Gap at charge neutrality of a Dirac cone in a rectangular superlattice with plane group p2gg

In the infinite plane, H = σ·p + U + mσz with p = −i∇ and

U = 0.6 C₁
m = 0.5 + 0.6 C₂
C₁ = cos x cos y
C₂ = sin x sin 2y

The coordinates are the phases of the reciprocal basis vectors b₁ and b₂, the second anticlockwise of the first, and energies are in units of ħ|b₁| times the cone's velocity. Reciprocal vectors G = (h, j) have integer entries, and |G|² = h² + 0.5j². Number the bands in order as …, −1, 1, …, continuing from the bare cones. Bound Δ = min E₁(k) − max E₋₁(k).

Bounds, including those on ‖W‖ and |k| below, are rounded outwards (lower ones down, upper ones up). Percentages and bounds on Δ come from the printed numbers.

Subdivision bounds the two entries of W = U + mσz: −0.26 ≤ 0.5 + 0.6 C₁ + 0.6 C₂ ≤ 1.26 and −1.26 ≤ −0.5 + 0.6 C₁ − 0.6 C₂ ≤ 0.26. So ‖W‖ ≤ 1.26.

H has no lowest level, so a truncated matrix A gives no bound by itself. In the window |E| < 0.71, and for |k| ≤ 0.613, an omitted wave keeps a margin d = |G| − 0.613 − 1.26 − 0.71. If every d is positive, the omitted block of H − E has an inverse between ±1/d, even while W is being switched on. So by the Schur complement, with N states kept, bands −1 and 1 lie between levels N/2 and N/2 + 1 of A − R and the same levels of A + R, where R = Σ W|p⟩⟨p|W/d over the omitted states. A bound counts only if it falls inside the window. Where a coarse search puts the edges:

states | least d | E₋₁ at Γ, in A | certified | E₁ at Γ, in A | certified
22 | (√3 − 0.613) − 1.97 ≈ −0.85 | −0.4433 | no bound | 0.4433 | no bound
46 | (√5.5 − 0.613) − 1.97 ≈ −0.24 | −0.4176 | no bound | 0.4176 | no bound
94 | (√11 − 0.613) − 1.97 ≈ 0.73 | −0.4169 | [−0.4179, −0.4159] | 0.4169 | [0.4159, 0.4179]
170 | (√19 − 0.613) − 1.97 ≈ 1.78 | −0.41700 | [−0.41701, −0.41699] | 0.41700 | [0.41699, 0.41701]

In A, E₋₁ is too low with 22 or 46 states and too high with 94 states, and E₁ is too low with 94 states and too high with 22 or 46 states. The lattice's symmetries, with the spin turned to match and time reversed for each reflection, leave 1/4 of the zone, a quadrilateral with corners Γ = (0, 0), Y = (0, 1/2), X = (1/2, 0) and S = (1/2, 1/2).

k | bare cones | E₋₁ | E₁
Γ | 0, 0 | [−0.418, −0.416] | [0.416, 0.418]
Y | −0.35, 0.35 | [−0.514, −0.513] | [0.513, 0.514]
X | −0.50, 0.50 | [−0.593, −0.592] | [0.592, 0.593]
S | −0.61, 0.61 | [−0.616, −0.615] | [0.615, 0.616]

A is affine in k. On a triangle, the top Ritz value of A + R in the centre's states up to band −1 is convex, and so greatest at a corner. Six triangles give E₋₁ ≤ −0.388:

corners | top Ritz value there
Γ, (0, 1/4), (1/4, 1/4) | −0.397, −0.433, −0.469
Γ, (1/4, 0), (1/4, 1/4) | −0.388, −0.463, −0.479
(0, 1/4), Y, (1/4, 1/4) | −0.435, −0.497, −0.468
(1/4, 0), X, (1/4, 1/4) | −0.465, −0.577, −0.479
(1/4, 1/4), Y, S | −0.486, −0.462, −0.583
(1/4, 1/4), X, S | −0.480, −0.567, −0.593

For E₁, add to A − R a large multiple of the projector on the centre's states up to band −1. By its rank, the least eigenvalue is still at most the level that bounds E₁. That is concave, and so least at a corner. Six triangles give E₁ ≥ 0.387:

corners | least eigenvalue there
Γ, (0, 1/4), (1/4, 1/4) | 0.397, 0.433, 0.469
Γ, (1/4, 0), (1/4, 1/4) | 0.387, 0.463, 0.479
(0, 1/4), Y, (1/4, 1/4) | 0.435, 0.497, 0.467
(1/4, 0), X, (1/4, 1/4) | 0.465, 0.576, 0.478
(1/4, 1/4), Y, S | 0.486, 0.461, 0.583
(1/4, 1/4), X, S | 0.480, 0.567, 0.593

Conversely, E₋₁ ≥ −0.41701 at Γ and E₁ ≤ 0.41701 there too, so Δ ≤ 0.83402. The slack is the distance to that, as a share of its size. Now bisect the worst cell repeatedly, each half keeping its parent's bound if that is better.

triangles | max E₋₁ ≤ | min E₁ ≥ | Δ ≥ | slack | time
6 + 6 | −0.388 | 0.387 | 0.775 | 7.1% | 0.5 s
24 + 24 | −0.41692 | 0.41692 | 0.83384 | 0.022% | 2.3 s

So 0.83384 ≤ Δ ≤ 0.83402. Discarding the cells whose bounds rule them out puts the maximum within 0.016 of Γ and the minimum within 0.016 of Γ, up to symmetry.